The transverse-field Ising model on a triangle between two hexagons, at Γ = 1

With Pauli matrices on 15 sites, H = C − Γ Σ Xᵢ and C = Σ J ZᵢZⱼ over 24 bonds:
J = 2 on 1–3, 1–5, 2–3, 3–5, 7–9, 7–11, 8–9, 9–11
J = 1 on 1–2, 2–13, 3–4, 4–14, 6–15, 7–8, 8–13, 9–10, 10–14, 12–15
J = −1 on 1–6, 4–5, 5–6, 7–12, 10–11, 11–12
Bound the lowest energy E₀.

Bounds are rounded outwards (lower ones down, upper ones up), and the values g(b) are rounded down before they are summed. Errors come from the printed bounds.

C is least, −20, in 10 configurations, such as {1,2,4…8,10,11,12} down, which frustrates 1–2, 1–5, 7–8, 7–11. So −20 − 15×1 = −35 ≤ E₀ ≤ −20. Give each site half of its bonds' energy, of size at most ½Σ|J|. Xᵢ anticommutes with that, so E₀ ≥ −3×√(1² + 1²) − 4×√(1² + 1.5²) − 2×√(1² + 2²) − 4×√(1² + 3²) − 2×√(1² + 3.5²) ≥ −35.856. That ignores frustration. Sharing out only 0.35C, and bounding the rest by C's minimum, E₀ ≥ −0.65×20 − 3×√(1² + 0.35²) − 4×√(1² + 0.525²) − 2×√(1² + 0.7²) − 4×√(1² + 1.05²) − 2×√(1² + 1.225²) ≥ −32.101.

No off-diagonal element is positive, so E₀ ≥ min Hψ/ψ over configurations, for any ψ > 0 (Barta). Take ψ = r^(C/2) with r = 0.744. If flipping site i raises C by 2bᵢ, then Hψ/ψ = Σ g(bᵢ) with g(b) = −b/2 − 0.744ᵇ, which is at least −3.627 at b = 7, −3.17 at 6, −2.728 at 5, −2.307 at 4, −1.912 at 3, −1.554 at 2, −1.244 at 1, −1 at 0, −0.845 at −1, −0.807 at −2, −0.929 at −3, −1.264 at −4, −1.887 at −5, −2.897 at −6, −4.425 at −7. The worst configuration at 9 of the 25 values of C:
C | configurations | down spins of the worst | Hψ/ψ
−20 | 10 | {1,2,4…8,10,11,12} | 2g(7) + 4g(3) + 7g(2) + 2g(0) ≥ −27.78
−18 | 16 | {1,2,4,5,6,8,10,11} | g(7) + 2g(4) + 4g(3) + 5g(2) + 2g(0) + g(−1) ≥ −26.504
−16 | 104 | {1,3,7,9,13,14} | 2g(6) + 2g(4) + 4g(3) + 2g(2) + 2g(0) + 2g(−1) + g(−2) ≥ −26.207
−4 | 3944 | {1…6,8,10,11} | 2g(4) + 3g(3) + 3g(2) + g(1) + g(0) + g(−1) + 2g(−2) + g(−4) + g(−7) ≥ −25.404
4 | 2664 | {1,2,4…11,13} | g(7) + 2g(3) + 2g(2) + g(1) + 3g(0) + g(−2) + g(−3) + 2g(−4) + g(−6) + g(−7) ≥ −26.389
12 | 954 | {1…13} | 2g(3) + 2g(2) + 2g(1) + 3g(−2) + 4g(−4) + 2g(−7) ≥ −25.747
16 | 320 | {6,12,13,14} | 3g(2) + 2g(1) + 2g(−1) + 2g(−2) + 2g(−4) + 2g(−6) + 2g(−7) ≥ −27.626
20 | 132 | {6,12,14} | 2g(2) + 2g(1) + 2g(−1) + g(−2) + 4g(−4) + 2g(−6) + 2g(−7) ≥ −27.793
28 | 4 | {1…5,7…11,13,14} | 2g(−1) + 3g(−2) + 2g(−3) + 4g(−4) + 2g(−6) + 2g(−7) ≥ −25.669
The other 16 values of C give at least −27.38, so Barta's bound is E₀ ≥ −27.793.

The eigenvector certifies −24.66182 ≤ E₀ ≤ −24.66181. It has mean X ≈ 0.49, and weight ≈ 0.50 on the 10 minima of C. Optimized Barta and Rayleigh bounds, with sizes counted after symmetry, and errors from that upper end relative to the 4.66181 that it gains below −20:
  log ψ ∝ C (1 parameter): −27.776 (67%) and −23.507 (25%)
  a weight per bond (12 parameters, 0.3 s): −25.970 (28%) and −23.862 (17%)
  + ZᵢZⱼ at distance 2 (27 parameters, 1 s): −25.109 (9.6%) and −24.453 (4.5%)
  + all ZᵢZⱼ (57 parameters, 1 s): −24.961 (6.4%) and −24.584 (1.7%)
  + any function of each bᵢ (69 parameters, 6 s): −24.833 (3.7%) and −24.613 (1.0%)
Minimizing ⟨H⟩ subject only to ⟨O†O⟩ ≥ 0 needs no enumeration. It gives −25.646 (21%; 180 moments) with O spanned by 1 and single Paulis and −25.437 (17%; 447 moments) with bond ZZ too.

The two simple lower bounds at other fields, each retuned, with wC shared out among the sites and the rest bounded by C's minimum:
Γ | w | anticommutation ≥ | r | Barta ≥ | E₀ ≤
0.25 | 0.1 | −23.04 | 0.595 | −21.36 | −20.66
3 | 1 | −56.31 | 0.8682 | −51.92 | −48.36
10 | 1 | −153.95 | 0.953 | −152.48 | −151.12